Two-dimensional He in a cavity of radius 1, odd under reflection: a lower bound from the local energy, built term by term

Electrons 1 and 2 move in the xy plane around a fixed nucleus of charge 2. Their distances from it are a and b, and from each other u, and ∇ acts on the coordinates of both. A hard wall confines them to a ≤ 1 and b ≤ 1. E is the lowest level with orbital angular momentum 0 whose spatial wave function is odd under y → −y. In atomic units
  H = −∇²/2 + V, with V = −2/a − 2/b + 1/u.
A large variational calculation gives E ≈ 7.6594 (computed). The task is to prove a lower bound without a basis set.

Use Hylleraas's coordinates s = a + b, t = a − b and u. Let p = ab, and let c = (a² + b² − u²)/(2ab) be the cosine of the angle at the nucleus. So V = 1/u − 2s/p, and the configurations are |t| ≤ u ≤ s, with a ≤ 1 and b ≤ 1. The Cartesian coordinates x₁, y₁, x₂, y₂ are measured from the nucleus. The lowest state is unique and has no nodes beyond those that its symmetry forces, so it is χ times a function of s, t and u that is even in t, where χ = x₁y₂ − y₁x₂. As ∇²χ = 0, ∇²(χf) = χΔf, where Δf = ∇²f + 2∇χ·∇f/χ. Then
  |∇s|² = 2, |∇t|² = 2, |∇u|² = 2, ∇s·∇t = 0, ∇s·∇u = s(1 − c)/u, ∇t·∇u = t(1 + c)/u, Δs = 3s/p, Δt = −3t/p, Δu = 6/u.

The local energy of φ = χ exp(−S) is
  W = Hφ/φ = V + ΔS/2 − |∇S|²/2.
For any state ψ of this form, integration by parts gives ⟨ψ|H − W|ψ⟩ = ∫|∇ψ − ψ∇φ/φ|²/2 ≥ 0, so E ≥ inf W (Barta's inequality). Here S must be finite inside the region. It may have cusps, but no kink across a surface, which would add a delta function to W. W is concave in the coefficients of S, so optimizing them is a convex problem with one constraint for each configuration, and only a few constraints are active. Adding a multiple of f to S changes W at the rate Δf/2 − ∇S·∇f. It can raise the best bound by at most its coefficient times the sum of these rates, weighted by the active constraints' Lagrange multipliers. Limits are for ε → 0⁺. Where W diverges, the constraint is that its leading coefficient is not negative, and the rates are those of that coefficient. The rates use the printed coefficients. Multipliers and optimized values are only computed. The multipliers add up to 1, apart from those where W diverges, and negligible ones are left out. “Proved” means that W ≥ the bound, with its denominators cleared, was verified rigorously for all configurations by Bernstein subdivision. Proved bounds are rounded down, and the gaps and their percentages come from the bounds and E as printed.

Start with S = αs + βu + γ(ln(1 − a²) + ln(1 − b²)), for which
  W = (3β + 1)/u − β² + (3α − 4)s/(2p) − 4γ/(1 − a²) − 2γa²/(1 − a²)² − 4γ/(1 − b²) − 2γb²/(1 − b²)² − (α − γa/(1 − a²) − γb/(1 − b²))² − (γb/(1 − b²) − γa/(1 − a²))² − βs(1 − c)(α − γa/(1 − a²) − γb/(1 − b²))/u − βt(1 + c)(γb/(1 − b²) − γa/(1 − a²))/u.
With γ = −1, β = −0.16 and α = 1.5, E ≥ 6.73 is proved, which leaves a gap of 0.93 to the computed E.
At the optimum, the active constraints are:
  (1) s = 1.06, t = 0, u = 0.76 (92° apart as seen from the nucleus): multiplier 1
  (2) s = 1, t = 1 − ε, u = 1 (electron 2 at the nucleus, electron 1 at the wall, in line on opposite sides of the nucleus): ε²W → −2γ² − 2γ, multiplier 2.5
Constraint (1) lies on t = 0, where
  W = −β²(s² − u²)/s² + 2(3α − 4)/s + (3β + 1)/u − 32γ/(4 − s²) − 16γs²/(4 − s²)² − (α + βu/s − 4γs/(4 − s²))².

Each new term comes from a scan of simple ones, with constants sized from the variational wave function. Every candidate in turn is added, with all the coefficients roughly optimized, and one is picked by how much of the gap it closes, with a penalty for a long Δf. The other candidates shown are sampled afterwards, favouring those that gain, but leaving out any that beat it or nearly tie. Pairs of the candidates shown are tried too, though some may be skipped. A pair is kept only if it looks clearly better than those tried that include the term picked and have no tiny coefficient. The search also tries dropping a term that it added earlier, or changing any constant in it. These tries are reported only when they are adopted.

Round 1. About 110 candidates are tried for a term δf, including these:
  f = 1/(5 + s + u), Δf = −6/(u(5 + s + u)²) − 3s/(p(5 + s + u)²) + 8/(5 + s + u)³ + 4s(1 − c)/(u(5 + s + u)³).
  f = t²/(5 + s + u), Δf = 4/(5 + s + u) − 6t²/(p(5 + s + u)) − 2t²(5 + 2c)/(u(5 + s + u)²) − 3st²/(p(5 + s + u)²) + 4st²(1 − c)/(u(5 + s + u)³) + 8t²/(5 + s + u)³.
  f = st², Δf = 4s − 3st²/p.
  f = t²/(2 + u)², Δf = 4/(2 + u)² − 6t²/(p(2 + u)²) − 4t²(5 + 2c)/(u(2 + u)³) + 12t²/(2 + u)⁴.
  f = ln(0.3 + s²), Δf = 4/(0.3 + s²) + 6s²/(p(0.3 + s²)) − 8s²/(0.3 + s²)².
  f = t²u², Δf = 8t²(3 + c) + 4u² − 6t²u²/p.
  f = a³ + b³, Δf = 15s.
With all the coefficients optimized again:
  f | rates at (1), (2) | weighted sum | best δ | bound
  1/(5 + s + u) | 0.023, 0 | 0.023 | 9.3 | 6.93
  t²/(5 + s + u) | 0.29, 0 | 0.29 | 0.70 | 6.91
  st² | 2.1, 0 | 2.1 | 0.19 | 7.13
  t²/(2 + u)² | 0.26, 0 | 0.26 | 0.96 | 6.96
  ln(0.3 + s²) | −0.90, 0 | −0.9 | −0.41 | 7.04
  t²u² | 1.2, 0 | 1.2 | 0.092 | 6.83
  a³ + b³ | 3.1, 0 | 3.1 | 0.24 | 7.48
Keep a³ + b³, so that S = αs + βu + γ(ln(1 − a²) + ln(1 − b²)) + δ(a³ + b³).
With δ = 0.24, γ = −0.997, β = −0.16 and α = 1.341, E ≥ 7.478 is proved, which leaves a gap of 0.18.
At the optimum, the active constraints are:
  (1) s = 0.98, t = 0.01, u = 0.77 (104° apart as seen from the nucleus): multiplier 0.81
  (2) s = 1.75, t = 0, u = 0.57 (38° apart as seen from the nucleus): multiplier 0.1
  (3) s = 0.82, t = 0.6, u = 0.6 (in line on the same side of the nucleus): multiplier 0.09

Round 2. About 110 candidates are tried for a term ηf, including these:
  f = t², Δf = 4 − 6t²/p.
  f = t²/(0.3 + u)², Δf = 4/(0.3 + u)² − 6t²/(p(0.3 + u)²) − 4t²(5 + 2c)/(u(0.3 + u)³) + 12t²/(0.3 + u)⁴.
  f = t⁴/(0.3 + s)⁴, Δf = 24t²/(0.3 + s)⁴ − 12t⁴/(p(0.3 + s)⁴) − 12st⁴/(p(0.3 + s)⁵) + 40t⁴/(0.3 + s)⁶.
  f = ln(0.3 + u), Δf = 6/(u(0.3 + u)) − 2/(0.3 + u)².
  f = ln(2 + u), Δf = 6/(u(2 + u)) − 2/(2 + u)².
With all the coefficients optimized again:
  f | rates at (1), (2), (3) | weighted sum | best η | bound
  t² | 2.0, 2, −15 | 0.47 | no gain (meaning under about 1% of what is left to gain)
  t²/(0.3 + u)² | 1.7, 2.6, −24 | −0.52 | no gain
  t⁴/(0.3 + s)⁴ | 0.00045, 0, −6.6 | −0.59 | −0.026 | 7.486
  ln(0.3 + u) | −1.0, −1.9, 1.4 | −0.87 | −0.072 | 7.542
  ln(2 + u) | −0.20, −0.35, 0.75 | −0.13 | −0.72 | 7.556
Keep ln(2 + u), so that S = αs + βu + γ(ln(1 − a²) + ln(1 − b²)) + δ(a³ + b³) + η ln(2 + u).
With η = −0.7, δ = 0.234, γ = −0.998, β = 0.091 and α = 1.349, E ≥ 7.555 is proved, which leaves a gap of 0.10.
At the optimum, the active constraints are:
  (1) s = 1.09, t = 0, u = 1.09 (in line on opposite sides of the nucleus): multiplier 0.4
  (2) s = 0.81, t = 0.46, u = 0.46 (in line on the same side of the nucleus): multiplier 0.27
  (3) s = 1.1, t = 0, u = 0.87 (105° apart as seen from the nucleus): multiplier 0.26
  (4) s = 1.78, t = 0, u = 0.36 (23° apart as seen from the nucleus): multiplier 0.07
Constraint (1) lies on s = u, t = 0, where
  W = (6α + 3β − 7)/u + 15δu/2 + 3η/(u(2 + u)) − η/(2 + u)² − 32γ/(4 − u²) − 16γu²/(4 − u²)² − (α + β + 0.75δu² + η/(2 + u) − 4γu/(4 − u²))².

Round 3. About 100 candidates are tried for a term ζf, including these:
  f = t²u².
  f = su²/(1 + s² + t²).
  f = st².
  f = t²/(0.3 + s)³, Δf = 4/(0.3 + s)³ − 6t²/(p(0.3 + s)³) − 9st²/(p(0.3 + s)⁴) + 24t²/(0.3 + s)⁵.
  f = a⁴ + b⁴, Δf = 24a² + 24b².
With all the coefficients optimized again:
  f | rates at (1), (2), (3), (4) | weighted sum | best ζ | bound
  t²u² | 2.4, 2.0, 1.5, 0.26 | 1.9 | 0.0093 | 7.573
  su²/(1 + s² + t²) | −3.6, 2.8, −0.77, 2.5 | −0.71 | −0.053 | 7.586
  st² | 2.2, −3.1, 2.2, 3.6 | 0.87 | 0.011 | 7.561
  t²/(0.3 + s)³ | 0.74, −4.6, 0.73, 0.22 | −0.74 | −0.013 | 7.561
  a⁴ + b⁴ | 3.28, 1.52, 3.25, −39.7 | −0.21 | no gain
Keep su²/(1 + s² + t²), so that S = αs + βu + γ(ln(1 − a²) + ln(1 − b²)) + δ(a³ + b³) + η ln(2 + u) + ζsu²/(1 + s² + t²).
With ζ = −0.05, η = −1.13, δ = 0.23, γ = −0.999, β = 0.285 and α = 1.35, E ≥ 7.584 is proved, which leaves a gap of 0.075.
At the optimum, the active constraints are:
  (1) s = 1.17, t = 0, u = 0.76 (81° apart as seen from the nucleus): multiplier 0.722
  (2) s = 0.79, t = 0.45, u = 0.45 (in line on the same side of the nucleus): multiplier 0.18
  (3) s = 1.62, t = 0, u = 1.62 (in line on opposite sides of the nucleus): multiplier 0.09
  (4) s = 1.89, t = 0, u = 0.21 (13° apart as seen from the nucleus): multiplier 0.008
  (5) s = 1 − ε + 0.01ε², t = 1 − ε, u = 1 − ε (electron 2 at the nucleus, electron 1 at the wall, in line on the same side of the nucleus): ε²W → −γ²/2 + 300α − γ/2 + 100ζ − 400, multiplier 0.0033

Round 4. About 100 candidates are tried for a term κf, including these:
  f = ln(0.2 + a) + ln(0.2 + b), Δf = 3/(a(0.2 + a)) − 1/(0.2 + a)² + 3/(b(0.2 + b)) − 1/(0.2 + b)².
  f = s²t², Δf = 4s² + 4t².
  f = t²u².
  f = ln(3 + s), Δf = 3s/(p(3 + s)) − 2/(3 + s)².
  f = t²/(0.2 + u²), Δf = 4/(0.2 + u²) − 6t²/(p(0.2 + u²)) − 8t²(3 + c)/(0.2 + u²)² + 16t²u²/(0.2 + u²)³.
  f = t⁴/s³, Δf = 24t²/s³ + 24t⁴/s⁵ − 21t⁴/(s³p).
With all the coefficients optimized again:
  f | rates at (1), (2), (3), (4), (5) | weighted sum | best κ | bound
  ln(0.2 + a) + ln(0.2 + b) | −3.4, 13, −10, −32, 1500 | 3.7 | 0.0052 | 7.600
  s²t² | 2.7, −0.91, 5.2, 7.1, 0 | 2.3 | 0.0072 | 7.602
  t²u² | 1.2, 1.9, 5.2, 0.088, −600 | −0.30 | no gain
  ln(3 + s) | −0.391, 1.49, −2.03, −7.41, 75 | −0.0086 | no gain
  t²/(0.2 + u²) | 2.6, −26, 0.71, 8.2, −500 | −4.3 | −0.0023 | 7.591
  t⁴/s³ | 0, −1.2, 0, 0, −2100 | −7.1 | −0.0040 | 7.598
Keep s²t², so that S = αs + βu + γ(ln(1 − a²) + ln(1 − b²)) + δ(a³ + b³) + η ln(2 + u) + ζsu²/(1 + s² + t²) + κs²t².
With κ = 0.007, ζ = −0.064, η = −1.24, δ = 0.228, γ = −0.999, β = 0.334 and α = 1.3547, E ≥ 7.6 is proved, which leaves a gap of 0.059.

So far, S = 1.3547s + 0.334u − 0.999(ln(1 − a²) + ln(1 − b²)) + 0.228(a³ + b³) − 1.24 ln(2 + u) − 0.064su²/(1 + s² + t²) + 0.007s²t²
gives E ≥ 7.6. The gap is 6.4% of the first one. Optimized, all the terms give 7.602, and leaving out one that was added earlier would give:
  without a³ + b³: 7.26
  without ln(2 + u): 7.519
  without su²/(1 + s² + t²): 7.576

The search went further. Those steps are left out, as each gained little or was not proved, but they did lead to a better bound. The best one proved is E ≥ 7.614, which leaves a gap of 0.045, and comes from
  S = 1.348s + 0.583u − 0.9986(ln(1 − a²) + ln(1 − b²)) + 0.229(a³ + b³) − 1.8 ln(2 + u) − 0.1su²/(1 + s² + t²) + 0.024s²t² − 0.02st² − 0.2u³/(3 + s)².